Kerr modes with pair creation on a star with three arms

The a are boson annihilation operators, with no limit on the numbers n = a†a. Enclose the lowest eigenvalue E₀ of
  (a) H = −2a₁†a₁ − 2a₂†a₂ − 2a₃†a₃ − 2a₄†a₄ + a₁†²a₁² + 2a₂†²a₂² + 2a₃†²a₃² + 2a₄†²a₄² − (12a₁ + 6a₂ + 6a₃ + 6a₄ + 6a₁a₂ + 6a₁a₃ + 6a₁a₄ + h.c.)
  (b) H = −4a₁†a₁ − 4a₂†a₂ − 4a₃†a₃ − 4a₄†a₄ + a₁†²a₁² + a₂†²a₂² + a₃†²a₃² + a₄†²a₄² − (6a₁ + 12a₂ + 6a₃ + 6a₄ + a₁a₂ + 4a₁a₃ + 4a₁a₄ + h.c.)
  (c) H = 2a₁†a₁ − 8a₂†a₂ − 8a₃†a₃ − 8a₄†a₄ + a₁†²a₁² + a₂†²a₂² + a₃†²a₃² + a₄†²a₄² − (8a₁ + 4a₂ + 4a₃ + 4a₄ + 3a₁a₂ + 3a₁a₃ + 3a₁a₄ + h.c.)
  (d) H = −4a₂†a₂ − 4a₃†a₃ − 4a₄†a₄ + a₁†²a₁² + a₂†²a₂² + a₃†²a₃² + a₄†²a₄² − (12a₁ + 8a₂ + 8a₃ + 8a₄ + a₁a₂ + a₁a₃ + a₁a₄ + h.c.)

(a) With |A|² = A†A, put each term that changes the n's into a square:
  |2a₁ − 3a₂†|² = 9 + 4a₁†a₁ + 9a₂†a₂ − (6a₁a₂ + h.c.)
  |2a₁ − 3a₃†|² = 9 + 4a₁†a₁ + 9a₃†a₃ − (6a₁a₃ + h.c.)
  |2a₁ − 3a₄†|² = 9 + 4a₁†a₁ + 9a₄†a₄ − (6a₁a₄ + h.c.)
  4|−3 + a₁|² = 36 + 4a₁†a₁ − (12a₁ + h.c.)
  3|−2 + a₂|² = 12 + 3a₂†a₂ − (6a₂ + h.c.)
  3|−2 + a₃|² = 12 + 3a₃†a₃ − (6a₃ + h.c.)
  3|−2 + a₄|² = 12 + 3a₄†a₄ − (6a₄ + h.c.)
Since a†²a² = n(n − 1), what is left is −99 and a function of each whole number n:
  n₁(n₁ − 1) − 18n₁ ≥ −90, at n₁ = 9
  2n₂(n₂ − 1) − 14n₂ ≥ −32, at n₂ = 4
  2n₃(n₃ − 1) − 14n₃ ≥ −32, at n₃ = 4
  2n₄(n₄ − 1) − 14n₄ ≥ −32, at n₄ = 4
The squares are nonnegative, so adding all this gives E₀ ≥ −285.

For an upper bound, take coherent states with α = (3, 2, 2, 2), which replace each a and a† by its α. Then ⟨H⟩ = −2·9 − 2·4 − 2·4 − 2·4 + 81 + 2·16 + 2·16 + 2·16 − 24·3 − 12·2 − 12·2 − 12·2 − 12·6 − 12·6 − 12·6 = −225.

Hence −285 ≤ E₀ ≤ −225, a gap of 27% of the trial energy's depth below the vacuum (at 0).

(b) Take
  |a₁ − a₂†|² = 1 + a₁†a₁ + a₂†a₂ − (a₁a₂ + h.c.)
  4|a₁ − a₃†|² = 4 + 4a₁†a₁ + 4a₃†a₃ − (4a₁a₃ + h.c.)
  4|a₁ − a₄†|² = 4 + 4a₁†a₁ + 4a₄†a₄ − (4a₁a₄ + h.c.)
  2|−3 + a₁|² = 18 + 2a₁†a₁ − (6a₁ + h.c.)
  (6/5)|−5 + 2a₂|² = 30 + (24/5)a₂†a₂ − (12a₂ + h.c.)
  (3/5)|−5 + 2a₃|² = 15 + (12/5)a₃†a₃ − (6a₃ + h.c.)
  (3/5)|−5 + 2a₄|² = 15 + (12/5)a₄†a₄ − (6a₄ + h.c.)
What is left is −87 and
  n₁(n₁ − 1) − 15n₁ ≥ −64, at n₁ = 8
  n₂(n₂ − 1) − (49/5)n₂ ≥ −29, at n₂ = 5
  n₃(n₃ − 1) − (52/5)n₃ ≥ −162/5, at n₃ = 6
  n₄(n₄ − 1) − (52/5)n₄ ≥ −162/5, at n₄ = 6
So E₀ ≥ −1224/5 = −244.8.

For an upper bound, take coherent states with α = (2.6, 2.2, 2.4, 2.4). Then ⟨H⟩ = −4·6.76 − 4·4.84 − 4·5.76 − 4·5.76 + 45.6976 + 23.4256 + 33.1776 + 33.1776 − 12·2.6 − 24·2.2 − 12·2.4 − 12·2.4 − 2·5.72 − 8·6.24 − 8·6.24 = −209.8816.

Hence −244.8 ≤ E₀ ≤ −209.8816, a gap of 17% of the trial energy's depth below the vacuum (at 0).

(c) Take
  3|a₁ − a₂†|² = 3 + 3a₁†a₁ + 3a₂†a₂ − (3a₁a₂ + h.c.)
  3|a₁ − a₃†|² = 3 + 3a₁†a₁ + 3a₃†a₃ − (3a₁a₃ + h.c.)
  3|a₁ − a₄†|² = 3 + 3a₁†a₁ + 3a₄†a₄ − (3a₁a₄ + h.c.)
  (4/5)|−5 + 2a₁|² = 20 + (16/5)a₁†a₁ − (8a₁ + h.c.)
  (4/3)|−3 + a₂|² = 12 + (4/3)a₂†a₂ − (4a₂ + h.c.)
  (4/3)|−3 + a₃|² = 12 + (4/3)a₃†a₃ − (4a₃ + h.c.)
  (4/3)|−3 + a₄|² = 12 + (4/3)a₄†a₄ − (4a₄ + h.c.)
What is left is −65 and
  n₁(n₁ − 1) − (51/5)n₁ ≥ −156/5, at n₁ = 6
  n₂(n₂ − 1) − (37/3)n₂ ≥ −133/3, at n₂ = 7
  n₃(n₃ − 1) − (37/3)n₃ ≥ −133/3, at n₃ = 7
  n₄(n₄ − 1) − (37/3)n₄ ≥ −133/3, at n₄ = 7
So E₀ ≥ −1146/5 = −229.2.

For an upper bound, take coherent states with α = (2.5, 2.5, 2.5, 2.5). Then ⟨H⟩ = 2·6.25 − 8·6.25 − 8·6.25 − 8·6.25 + 39.0625 + 39.0625 + 39.0625 + 39.0625 − 16·2.5 − 8·2.5 − 8·2.5 − 8·2.5 − 6·6.25 − 6·6.25 − 6·6.25 = −193.75.

Hence −229.2 ≤ E₀ ≤ −193.75, a gap of 18% of the trial energy's depth below the vacuum (at 0).

(d) Take
  |a₁ − a₂†|² = 1 + a₁†a₁ + a₂†a₂ − (a₁a₂ + h.c.)
  |a₁ − a₃†|² = 1 + a₁†a₁ + a₃†a₃ − (a₁a₃ + h.c.)
  |a₁ − a₄†|² = 1 + a₁†a₁ + a₄†a₄ − (a₁a₄ + h.c.)
  6|−2 + a₁|² = 24 + 6a₁†a₁ − (12a₁ + h.c.)
  4|−2 + a₂|² = 16 + 4a₂†a₂ − (8a₂ + h.c.)
  4|−2 + a₃|² = 16 + 4a₃†a₃ − (8a₃ + h.c.)
  4|−2 + a₄|² = 16 + 4a₄†a₄ − (8a₄ + h.c.)
What is left is −75 and
  n₁(n₁ − 1) − 9n₁ ≥ −25, at n₁ = 5
  n₂(n₂ − 1) − 9n₂ ≥ −25, at n₂ = 5
  n₃(n₃ − 1) − 9n₃ ≥ −25, at n₃ = 5
  n₄(n₄ − 1) − 9n₄ ≥ −25, at n₄ = 5
So E₀ ≥ −175.

For an upper bound, take coherent states with α = (2, 2, 2, 2). Then ⟨H⟩ = −4·4 − 4·4 − 4·4 + 16 + 16 + 16 + 16 − 24·2 − 16·2 − 16·2 − 16·2 − 2·4 − 2·4 − 2·4 = −152.

Hence −175 ≤ E₀ ≤ −152, a gap of 15% of the trial energy's depth below the vacuum (at 0).